Metropolis dynamics of an Ising chain with second-neighbour coupling

Each site of an infinite chain has a spin + or −. A configuration's weight has a factor 4 for each pair of equal neighbours, 2/3 for each equal pair at distance 2 and 4 for each + spin. Each site flips at the rate min(1, new weight/old weight). Bound the generator's gap Δ in equilibrium.

All bounds are rounded outwards (lower ones down, upper ones up), and the certificate's g − Σa is rounded down. The percentage width comes from the printed bounds, as does the percentage after “at least”, which is rounded down.

Minus the generator is H = Σhᵢ, where hᵢ flips site i (the dot), and is a projector times the sum g of its two rates:
context | + → − | − → + | g
++·++ | 9/256 | 1 | 265/256
++·+− −+·++ | 1/64 | 1 | 65/64
++·−+ +−·++ | 9/16 | 1 | 25/16
++·−− +−·+− −+·−+ −−·++ | 1/4 | 1 | 5/4
+−·−+ | 1 | 1/9 | 10/9
+−·−− −−·−+ | 1 | 1/4 | 5/4
−+·+− | 1/144 | 1 | 145/144
−+·−− −−·+− | 1/9 | 1 | 10/9
−−·−− | 1 | 9/16 | 25/16

Path coupling gives Δ ≥ κ if a one-site difference between two copies always heals faster, by κ, than it spreads. It spreads to a neighbour at the difference of that neighbour's two flip rates. The worst contexts, one for each net rate:
context | healing rate | spreading rates at offsets −2,−1,1,2 | net
+−−+·+−−+ | 145/144 | 0, 3/4, 3/4, 0 | −71/144
++−+·−−++ | 10/9 | 0, 3/4, 8/9, 0 | −19/36
++−−·+−−+ | 10/9 | 0, 8/9, 8/9, 0 | −2/3
++−+·−−−− | 10/9 | 0, 3/4, 3/4, 5/16 | −101/144
+−−+·−−−− | 10/9 | 0, 8/9, 3/4, 5/16 | −121/144
So it fails.

On 2 free sites (in parentheses) between fixed ones, the slowest blocks of H are
++(++,+−,−+,−−)++: [[18,−9,−9,0], [−256,400,0,−144], [−256,0,400,−144], [0,−256,−256,512]]/256, characteristic polynomial x(16x − 25)(2048x² − 7440x + 4465), eigenvalues 0, 0.759, 25/16, 2.87
++(++,+−,−+,−−)+− (and 1 more with this spectrum): [[13,−4,−9,0], [−256,400,0,−144], [−256,0,320,−64], [0,−256,−256,512]]/256, eigenvalues 0, 0.812, 1.37, 2.68
+−(++,+−,−+,−−)−+: [[2,−1,−1,0], [−4,8,0,−4], [−4,0,8,−4], [0,−1,−1,2]]/4, eigenvalues 0, 1/2, 2, 5/2
+−(++,+−,−+,−−)−− (and 1 more with this spectrum): [[52,−16,−36,0], [−144,288,0,−144], [−144,0,288,−144], [0,−36,−81,117]]/144, characteristic polynomial x(x − 2)(576x² − 1828x + 845), eigenvalues 0, 0.562, 2, 2.61
−−(++,+−,−+,−−)−−: [[32,−16,−16,0], [−144,288,0,−144], [−144,0,288,−144], [0,−81,−81,162]]/144, characteristic polynomial x(x − 2)(72x² − 241x + 115), eigenvalues 0, 0.576, 2, 2.77

On 3 free sites, the slowest blocks of H are
+−(+++,++−,+−+,+−−,−++,−+−,−−+,−−−)−+: [[163,−81,−1,0,−81,0,0,0], [−144,196,0,−16,0,−36,0,0], [−144,0,432,−144,0,0,−144,0], [0,−144,−16,304,0,0,0,−144], [−144,0,0,0,196,−36,−16,0], [0,−144,0,0,−144,432,0,−144], [0,0,−16,0,−144,0,304,−144], [0,0,0,−36,0,−81,−36,153]]/144, eigenvalues 0, 0.582, 1.23, 2.12, 2.15, …
+−(+++,++−,+−+,+−−,−++,−+−,−−+,−−−)−− (and 1 more with this spectrum): [[118,−36,−1,0,−81,0,0,0], [−144,196,0,−16,0,−36,0,0], [−144,0,432,−144,0,0,−144,0], [0,−144,−36,324,0,0,0,−144], [−144,0,0,0,176,−16,−16,0], [0,−144,0,0,−144,432,0,−144], [0,0,−16,0,−144,0,304,−144], [0,0,0,−36,0,−81,−81,198]]/144, eigenvalues 0, 0.611, 1.18, 1.88, 2.17, …

A short certificate, checked exactly, is M = 0.5{h₁,h₂} + 0.5{h₂,h₃} + {h₁,h₃} + ΣᵢΣ_P aᵢ(P) g(P) Pᵢ ≥ 0, where h = Σg(P) P, with one projector P for each context:
context | g | a₁, a₂, a₃ | g − Σa
++·++ | 265/256 | 0.17, 0.15, 0.16 | 0.55515625
++·+−, −+·++ | 65/64 | 0.2, 0.05, 0.21 | 0.555625
++·−+ | 25/16 | 0.05, 0.8, 0.16 | 0.5525
++·−− | 5/4 | 0.09, 0.44, 0.17 | 0.55
+−·++ | 25/16 | 0.15, 0.8, 0.06 | 0.5525
+−·+− | 5/4 | 0.6, 0.2, −0.1 | 0.55
+−·−+ | 10/9 | −0.6, 1.7, −0.54 | 0.551
+−·−− | 5/4 | 0.25, 1, −0.55 | 0.55
−+·+− | 145/144 | 0.3, −0.1, 0.25 | 0.556
−+·−+ | 5/4 | −0.15, 0.2, 0.65 | 0.55
−+·−− | 10/9 | 0, 0.2, 0.36 | 0.551
−−·++ | 5/4 | 0.17, 0.45, 0.08 | 0.55
−−·+− | 10/9 | 0.35, 0.25, −0.04 | 0.551
−−·−+ | 5/4 | −0.6, 1, 0.3 | 0.55
−−·−− | 25/16 | 0.23, 0.6, 0.18 | 0.5525
The anticommutators have total weight 1 at each distance up to 2, as in H², and farther terms commute and have products ≥ 0. So the translates of M add up to at most H² − 0.55H, and Δ ≥ 0.55.

The transfer matrix on ++, +−, −+, −− is [[32,3,0,0], [0,0,8,12], [48,2,0,0], [0,0,12,8]]/3. From 81x⁴ − 1080x³ + 2160x² − 2400x − 6400 = 0 its top eigenvalue is 11.25, with left vector (1, 0.09104, 0.03665, 0.04241) and right (1, 0.5864, 1.457, 0.6786). Unrounded, these give P(+++) = 0.8348, P(++−) = 0.0459, P(+−+) = 0.0277, P(+−−) = 0.0193, P(−++) = 0.0459, P(−+−) = 0.0011, P(−−+) = 0.0193, P(−−−) = 0.0060.

Upper bounds. A test function Σₓe^(ikx)uₓ gives Δ ≤ f/S, its Dirichlet form over its variance, per site. Below, [w] is 1 where the string w occurs and 0 elsewhere. For u = [++] at k = 0, f sums probability × rate × |change|² over one direction of each move that contributes: +(−→+)+ 0.0277 × 1 × 4; +(−→+)− 0.0193 × 1 × 1; −(−→+)+ 0.0193 × 1 × 1. S is the Fourier sum of the covariances at all distances, and both come from unrounded values. The best few distinct bounds from each length of string, with k the best multiple of π/2 or π/3 for each u:
u | mean | covariance at distance 0, 1, … | k | S | f | Δ ≤
spin | 0.855 | 0.268, 0.0804, 0.00757 | 0 | 0.4383 | 0.2699 | 0.616
[++] | 0.881 | 0.105, 0.0592, 0.0157 | 0 | 0.2552 | 0.1494 | 0.586
[+−] | 0.0470 | 0.0448, −0.00221, −0.00155 | 0 | 0.03635 | 0.02879 | 0.793
[+++] | 0.835 | 0.138, 0.0944, 0.0532 | 0 | 0.462 | 0.280 | 0.607
[++−] | 0.0459 | 0.0438, −0.00211, −0.00211 | 0 | 0.0338 | 0.0273 | 0.808
[++++] | 0.791 | 0.165, 0.124, 0.0849, 0.0478 | 0 | 0.704 | 0.444 | 0.631
Optimizing u on 3, 4, 5, 7, 9 sites (4, 8, 16, 64, 256 parameters, 0.4 s) gives Δ ≤ 0.5774, 0.57619, 0.576081, 0.576070, 0.576070 at k = 0.

Lower bounds. Let εₘ be the least nonzero level of m consecutive terms with the worst fixed boundary. Terms more than 2 apart commute, so their products are ≥ 0, and ‖h‖ ≤ 25/16. Squaring the block and adding its translates, as Knabe did, then gives Δ ≥ (mεₘ − 2² × 25/16)/(m − 2), which no length below makes positive. More flexibly, a semidefinite program makes Σᵢⱼhᵢhⱼ/(m − |i − j|) − γΣhᵢ/m + Y⊗1 − 1⊗Y ≥ 0 on the block, where Y acts on the excited states of m − 1 terms, within each class of strings that they connect. Over all translates Y cancels and only distant products are missing, so H² ≥ γH and Δ ≥ γ.
m | largest matrix | εₘ ≥ | that boundary | unknowns in Y | γ | seconds
3 | 8 | 0.5824 | +−…−+ | 96 | 0.5696 | 0.06
4 | 16 | 0.6293 | ++…++ | 448 | 0.57522 | 0.1
5 | 32 | 0.6106 | ++…++ | 1920 | 0.575993 | 2
6 | 64 | 0.6005 | ++…++ | – | not run | 0.03
7 | 128 | 0.5944 | ++…++ | – | not run | 0.1
8 | 256 | 0.5905 | ++…++ | – | not run | 0.5

What mattered at m = 5. Each version of that inequality is limited by a worst block state (uncertified), whose products at distance 0, 1, … add up to about the best γ, in units of its energy. With Y = 0 it has 7, 25, 36, 25, 7% of its energy on successive terms, whereas Y forces equal shares.
version | % of its energy in the leading contexts | products by distance | γ
Y = 0 | ++·++: 67, ++·−+: 11, +−·++: 11, ++·−−: 4, the rest: 7 | 1.171, −0.782, 0.109, 0.002, 0.0001 | 0.500
no products beyond distance 2 | ++·++: 66, ++·−+: 10, +−·++: 10, ++·−−: 5, the rest: 9 | 1.166, −0.707, 0.112 | 0.5701
full | ++·++: 63, ++·−+: 10, +−·++: 10, ++·−−: 6, the rest: 11 | 1.167, −0.712, 0.119, 0.002, 0.0002 | 0.575993

So 0.575993 ≤ Δ ≤ 0.576070, a width of 0.013% of the upper bound. The level ε₈ exceeds Δ by at least 2.5%.